Ground-state conditions on ⟨X⟩ for the transverse-field Ising ferromagnet on the bilayer honeycomb lattice, J = (−1, −1), h = 5

Spins 1/2 with Pauli matrices X, Y, Z sit on the infinite bilayer honeycomb lattice. Its 2D cell has four sites (A1 to A4), and A2(−1,0) is A2 shifted by (−1,0) cells. Each cell's eight bonds form two symmetry classes:
class 1, J₁ = −1: A1–A2, A1–A2(−1,0), A1–A2(0,−1), A3–A4, A3–A4(1,0), A3–A4(0,1) (in a layer, making separate nets)
class 2, J₂ = −1: A1–A4, A2–A3 (rungs, making dimers)
H = Σ J ZᵢZⱼ − h Σ Xᵢ counts each bond once, with h = 5. Bound x, the mean of ⟨X⟩ over the sites, from both sides, for every periodic state that has the least energy per site, e.

Bounds and ranges are rounded outwards (lower ends down, upper ends up). Widths and percentages come from the printed numbers.

Let z₁, z₂ be the means of ⟨ZZ⟩ over each class and x that of ⟨X⟩ over the sites. Then e = −1.5 z₁ − 0.5 z₂ − 5x. A ground state is stationary, ⟨[H, O]⟩ = 0 for any local O. It is also stable, ⟨P†[H, P]⟩ ≥ 0, as no local operator P can lower its energy (Bratteli–Kishimoto–Robinson). Both conditions are linear in the state, so they survive averaging over symmetries.

Call A1 site 0 and its neighbours A2, A2(−1,0), A2(0,−1), A4 sites 1 to 4. Then
  [H, Z₀]/2i = 5Y₀
  [H, Y₀]/2i = −5Z₀ + X₀Z₁ + X₀Z₂ + X₀Z₃ + X₀Z₄
For P = aZ₀ + ibY₀, stability reads a²(5x) + 2ab(5) + b²(5x + 3z₁ + z₂) ≥ 0 for all real a and b. So x > 0 and, since |⟨ZZ⟩| ≤ 1, the determinant gives 5x² + 4x ≥ 5. That alone proves x ≥ 0.677.
Stationarity of Y₀Z₁, with equivalent strings merged, is
  x + 5⟨Y₀Y₁⟩ − 5z₁ + 2⟨X₀Z₁Z₂⟩ + ⟨X₀Z₁Z₄⟩ = 0.

Any state bounds e from above. These repeat a unit along the given cell vectors, perhaps with commuting or disjoint gates on top, so that interval arithmetic can evaluate them on the infinite lattice.
optimized unit | repeated by | e ≤
four unentangled spins | (1,0) (0,1) | −5 + 10⁻⁶
four spins with 8 commuting gates exp(−iθSᶻSᶻ), one a bond, in local axes | (1,0) (0,1) | −5.0976
one 16-site cluster | (2,0) (0,2) | −5.0770
one 12-site cluster joined by three 4-site gates | (1,1) (1,−2) | −5.1021

The matrix ⟨P†Q⟩ over any list of operators is positive semidefinite in every state. A ground state averaged over symmetries keeps its energy, so entries can be equated under translations and 24 point operations, and many vanish or coincide by spin symmetries and time reversal. Optimizing over the remaining entries, or moments, is a semidefinite program, whose dual certificate is verified in interval arithmetic. The list is centred on A1, with 1 included, and reach is the sum of an operator's sites' distances from the centre, in bonds. This positivity uses X, Y, Z to reach 3 (87); H's own bond strings to reach 5 (40); other Pauli strings on bonds to reach 3 (128); products of spins two steps apart to reach 2 (135). Stability uses X, Y, Z to reach 3 (87); bond strings to reach 1 (36). The equations come from those short products O of two listed operators whose commutator needs no new moment. Each row minimizes and maximizes x, and also e where no trial energy is assumed.
row | constraints | moments | equations | x | width, of the possible 2 | e | seconds for x
1 | positivity, and e at most the unentangled state's | 1192 | 0 | 0.898 to 1.000 | 5.1% | ≥ −5.1038 | 2
2 | positivity, and e at most the best trial state's | 1192 | 0 | 0.971 to 0.983 | 0.60% | ≥ −5.1038 | 3
3 | positivity and stationarity, with no trial state | 1192 | 49 | −0.978 to 0.978 | 98% | −5.1038 to 5.1038 | 2
4 | row 3, and stability for P on one site | 1192 | 49 | 0.938 to 0.978 | 2.0% | −5.1038 to −5.0034 | 2
5 | row 3, and stability for sums of one-site operators | 1226 | 61 | 0.975 to 0.978 | 0.15% | −5.1037 to −5.0972 | 3
6 | row 5, with bond strings in those sums | 1386 | 103 | 0.977 to 0.978 | 0.050% | −5.1037 to −5.1033 | 6
7 | row 6 without stationarity | 1386 | 0 | 0.976 to 0.979 | 0.15% | −5.1038 to −5.1032 | 4
8 | row 6, and e at most the best trial state's | 1386 | 103 | 0.977 to 0.978 | 0.050% | ≥ −5.1037 | 4
9 | row 8 with longer lists | 3531 | 170 | 0.977 to 0.978 | 0.050% | ≥ −5.1036 | 36

Row 9 takes X, Y, Z to reach 5 (231); three-spin products to reach 2 (162) for positivity. The trial energy alone (row 2) leaves a window of 0.012, stability and stationarity alone (row 6) leave 0.001, and together (row 8) they leave 0.001. With no wavefunction at all, the conditions prove e ≤ −5.1033, which beats every trial state here.

The rows' certificates aren't printed. Row 9 gives the best lower bound on e, and row 6 the best upper one. So −5.1036 ≤ e ≤ −5.1033. Quantum Monte Carlo on 896 sites at temperature 1/10 gives an uncertified −5.1051 ± 0.0015, which is 0.0015 below the lower bound, but within its error of it.
The result is 0.977 ≤ x ≤ 0.978, from row 6. The unentangled state has 1.000, which is ruled out, and the best trial state has 0.979, which is ruled out. Row 8 also bounds other symmetry-averaged means:
mean | proved range
z₁ | 0.105 to 0.107
z₂ | 0.110 to 0.112
ZZ on A1–A3 (2 steps apart) | 0.033 to 0.035
ZZ on A1–A1(1,0) (2 steps apart) | 0.017 to 0.020
ZZ on A1–A2(1,−1) (3 steps apart) | 0.004 to 0.010
ZZ on A1–A4(1,0) (3 steps apart) | 0.007 to 0.012

At other fields, row 6 needs no trial state to give:
h | x | e | width of e's range, relative to its lower end
2 | 0.522 to 0.845 | −2.5158 to −2.2511 | 11%
3 | 0.824 to 0.929 | −3.2060 to −3.1767 | 0.91%
4 | 0.959 to 0.964 | −4.1332 to −4.1315 | 0.041%
6 | 0.985 to 0.986 | −6.0854 to −6.0852 | 0.0033%
7 | 0.989 to 0.990 | −7.0727 to −7.0725 | 0.0028%
9 | 0.993 to 0.994 | −9.0562 to −9.0560 | 0.0022%